Smearing bounds for a quantum plasma of three species

Point charges Z fill space on a rigid background of charge density −3/(4πr_s³), with Coulomb forces, in Hartree units. We bound the ground-state energy per particle, ε, at r_s = 0.03, 0.15, 1 and 5.

Species | Fixed share | Z | Mass | Statistics
A | 0.5 | 1 | 1 | Fermi, one flavour
B | 0.2 | 2 | 4 | Fermi, four flavours
C | 0.3 | 5 | 5 | Fermi, four flavours

Bounds are rounded outwards (lower ones down, upper ones up) unless marked ≈, and each species' trial energy is rounded up. Gaps come from the printed numbers.

Following Lieb and Narnhofer, smear each charge over a radius R, with a share Q(y) of it within yR. By Newton's theorem that lowers the repulsion, and with the self-energies Z²α/R added the electrostatic energy is positive. Here α = (1 + ∫₀¹Q²/y² dy)/2. The background costs ZβR²/(2r_s³) more, with β = ∫₀¹y² dQ. The best R = r_s∛(Zα/β) bounds the potential energy by −cZ^(5/3)/r_s, where c = (3/2)∛(α²β).

(a) The density ∝ y²(1 + 5y)(1 − y³) has Q = (72/127)y⁵ + (300/127)y⁶ − (45/127)y⁸ − (200/127)y⁹, so Q²/y² = (5184/16129)y⁸ + (43200/16129)y⁹ + (90000/16129)y¹⁰ − (6480/16129)y¹¹ − (55800/16129)y¹² − (120000/16129)y¹³ + (2025/16129)y¹⁴ + (18000/16129)y¹⁵ + (40000/16129)y¹⁶. Then 2α = 1 + 576/16129 + 4320/16129 + 90000/177419 − 540/16129 − 55800/209677 − 60000/112903 + 135/16129 + 1125/16129 + 40000/274193 = 330402465/274467193, and β = 360/889 + 225/127 − 36/127 − 1800/1397 = 5913/9779. So ∛(α/β) = 0.9985 and c ≤ 0.9043.

(b) The density ∝ (1 + 3y)(1 − y²)/y² has Q = (12/17)y + (18/17)y² − (4/17)y³ − (9/17)y⁴, so Q²/y² = 144/289 + (432/289)y + (228/289)y² − (360/289)y³ − (308/289)y⁴ + (72/289)y⁵ + (81/289)y⁶. Then 2α = 1 + 144/289 + 216/289 + 76/289 − 90/289 − 308/1445 + 12/289 + 81/2023 = 20894/10115, and β = 4/17 + 9/17 − 12/85 − 6/17 = 23/85. So ∛(α/β) = 1.563 and c ≤ 0.9914.

(c) The density ∝ y²(1 + 5y)(1 − y⁵) has Q = (33/79)y⁵ + (275/158)y⁶ − (33/158)y¹⁰ − (75/79)y¹¹, so Q²/y² = (1089/6241)y⁸ + (9075/6241)y⁹ + (75625/24964)y¹⁰ − (1089/6241)y¹³ − (18975/12482)y¹⁴ − (20625/6241)y¹⁵ + (1089/24964)y¹⁸ + (2475/6241)y¹⁹ + (5625/6241)y²⁰. Then 2α = 1 + 121/6241 + 1815/12482 + 6875/24964 − 1089/87374 − 1265/12482 − 20625/99856 + 1089/474316 + 495/24964 + 1875/43687 = 15736215/13280848, and β = 165/553 + 825/632 − 55/316 − 825/1027 = 36025/57512. So ∛(α/β) = 0.9816 and c ≤ 0.9054.

The uniform ball has α = β = 3/5 and c = 9/10, the best of these. Here ⟨Z^(5/3)⟩ = 0.5 + 0.2 × 3.17480 + 0.3 × 14.6201 = 5.52099, which one radius for all would raise to ∛(⟨Z²⟩²⟨Z⟩) = ∛(8.8² × 2.4) = 5.70679. Ideal Fermi seas bound the kinetic energy by (0.5 × 0.616409 + 0.2 × 0.0332003 + 0.3 × 0.0348038)/r_s² ≈ 0.325286/r_s². From above, fermions take the best of a Fermi sea, a polarized one and a polarized determinant of Gaussians on a bcc lattice. The species are either mixed but independent, or apart in neutral domains, and the table has each one's energy per particle.

r_s | 0.03 | 0.15 | 1 | 5
ε ≥, uniform balls of one radius | 190.2 | −19.79 | −4.811 | −1.0143
ε ≥, (a) | 195.0 | −18.83 | −4.668 | −0.9856
ε ≥, (b) | 178.9 | −22.04 | −5.149 | −1.0817
ε ≥, (c) | 194.8 | −18.87 | −4.674 | −0.9868
ε ≥, uniform balls with R ∝ ∛Z | 195.7 | −18.67 | −4.644 | −0.9808
A mixed | 673.5 (sea) | 25.12 (sea) | 0.275 (sea) | −0.0452 (crystal)
B mixed | 15.8 (sea) | −3.00 (polarized) | −1.131 (crystal) | −0.2743 (crystal)
C mixed | −144.3 (crystal) | −54.20 (crystal) | −10.013 (crystal) | −2.1334 (crystal)
ε ≤, mixed | 296.7 | −4.30 | −3.092 | −0.7174
A apart | 1929.7 (sea) | 74.11 (sea) | 1.177 (sea) | −0.0452 (sea)
B apart | 83.4 (sea) | −2.82 (sea) | −1.785 (crystal) | −0.4738 (crystal)
C apart | −148.0 (polarized) | −61.53 (crystal) | −11.595 (crystal) | −2.4854 (crystal)
ε ≤, apart | 937.2 | 18.04 | −3.247 | −0.8629
best gap/(0.9⟨Z^(5/3)⟩/r_s) | 61% | 43% | 28% | 12%

With each species in its own neutral domain, the kinetic bound becomes 0.913208/r_s², so ε ≥ 849.0 and 7.46 at r_s = 0.03 and 0.15. That exceeds the upper bound, so there they don't separate in that way.